XY triangle of three spins with a staggered mode

With Pauli matrices X, Y, Z, and no cut-off on the quanta, whose energy is the unit,
H = h + a†a + gV(a + a†), g = 0.3,
h = X₁X₂ + Y₁Y₂ + X₁X₃ + Y₁Y₃ + X₂X₃ + Y₂Y₃,
V = Z₁ − Z₂ − Z₃.
Enclose the lowest energy E.

Bounds, which may include a small safety margin, are rounded outwards (lower ones down, upper ones up). Gaps come from the printed numbers.

h has the lowest level −2.000. With |A|² = A†A, dropping |a + gV|² leaves h − 0.09V² ≥ −2.589, where
V² = 3 − 2(Z₁Z₂ + Z₁Z₃ − Z₂Z₃).
The bound ignores the commutators
C = [h, V] = 4i(X₁Y₂ − Y₁X₂ + X₁Y₃ − Y₁X₃),
D = [V, C] = −16(X₁X₂ + Y₁Y₂ + X₁X₃ + Y₁Y₃),
C†C = 64 − 32(Z₁Z₂ + Z₁Z₃ − X₂X₃ − Y₂Y₃).

Eigenstates have ⟨[H, Va]⟩ = ⟨(C − V)a − gV²⟩ = 0. Adding cg times this and its adjoint turns the square into |a + g(1 − c)V − gcC|², and leaves h − g²[(1 + c²)V² − c(1 − c)D + c²C†C]. Its lowest level, a lower bound on E for any c, is at least −2.493 at c = 0.03, −2.446 at 0.05, −2.384 at 0.1, −2.404 at 0.15 and −2.504 at 0.2 (near the best of eleven values tried, 10 ms in all). For c = 0.1 the operator is
h − 0.0909V² + 0.0081D − 0.0009C†C = −0.3303 + 0.8704(X₁X₂ + Y₁Y₂ + X₁X₃ + Y₁Y₃) + 0.2106(Z₁Z₂ + Z₁Z₃) + 0.9712(X₂X₃ + Y₂Y₃) − 0.1818Z₂Z₃.

The adiabatic bound works with the coordinate q = (a + a†)/2 instead. The zero-point energy of an oscillator of frequency κ gives a†a ≥ (1 − κ²)q² − (1 − κ)/2, and what is left can be minimized at each q. The lowest level of h + 0.6qV is concave in q, so it lies above its chords, and its slope is at most 1.8 in size. At q = 0, ±0.2, …, ±1.2 it is at least −2.001, −2.209, −2.433, −2.671, −2.922, −3.184, −3.456. With κ = 0.4 the worst piece is −1.918 − 1.255q + 0.84q² − 0.3, at q ≈ 0.747, so E ≥ −2.687. A finer and wider grid gives −2.685 at κ = 0.4, and a coherent state at q = 0.6 gives E ≤ −2.310.

Ritz gives −2.252 with 1 quantum, −2.324 with 2 and −2.34611 with 4. From below, E ≥ x if every 8×8 pivot Fₙ = h + n − x − (n + 1)g²VFₙ₊₁⁻¹V is positive, where a completed square shows Fₙ ≥ n/2 for large n. With that and Ritz at 17 quanta, E is in [−2.3466948, −2.3466947] (40 ms). Relative to the shift from h's level (≈ 0.347) the gaps are 70% (square), 11% (commutator) and 97% (adiabatic).

uncertified means | h | V² | D | C†C
lowest level at c = 0 | −1.98 | 6.73 | 40.79 | 128.00
at c = 0.1 | −1.96 | 6.94 | 39.59 | 128.00
Ritz state, with ⟨a†a⟩ ≈ 0.37 | −1.91 | 7.02 | 38.56 | 128.00

As g varies, with the lower bounds on the left:
g | square | commutator (c) | adiabatic (κ) | E | coherent state
0.075 | −2.036 | −2.022 (0.1) | −2.134 (0.88) | [−2.019, −2.018] | −2.015
0.15 | −2.144 | −2.089 (0.1) | −2.287 (0.7) | [−2.077, −2.076] | −2.065
0.225 | −2.327 | −2.207 (0.1) | −2.466 (0.55) | [−2.182, −2.181] | −2.158
0.3 | −2.589 | −2.384 (0.1) | −2.685 (0.4) | [−2.347, −2.346] | −2.310
0.45 | −3.371 | −2.988 (0.1) | −3.340 (0.2) | [−2.936, −2.935] | −2.888
0.6 | −4.536 | −4.086 (0.1) | −4.445 (0.1) | [−4.001, −4.000] | −3.965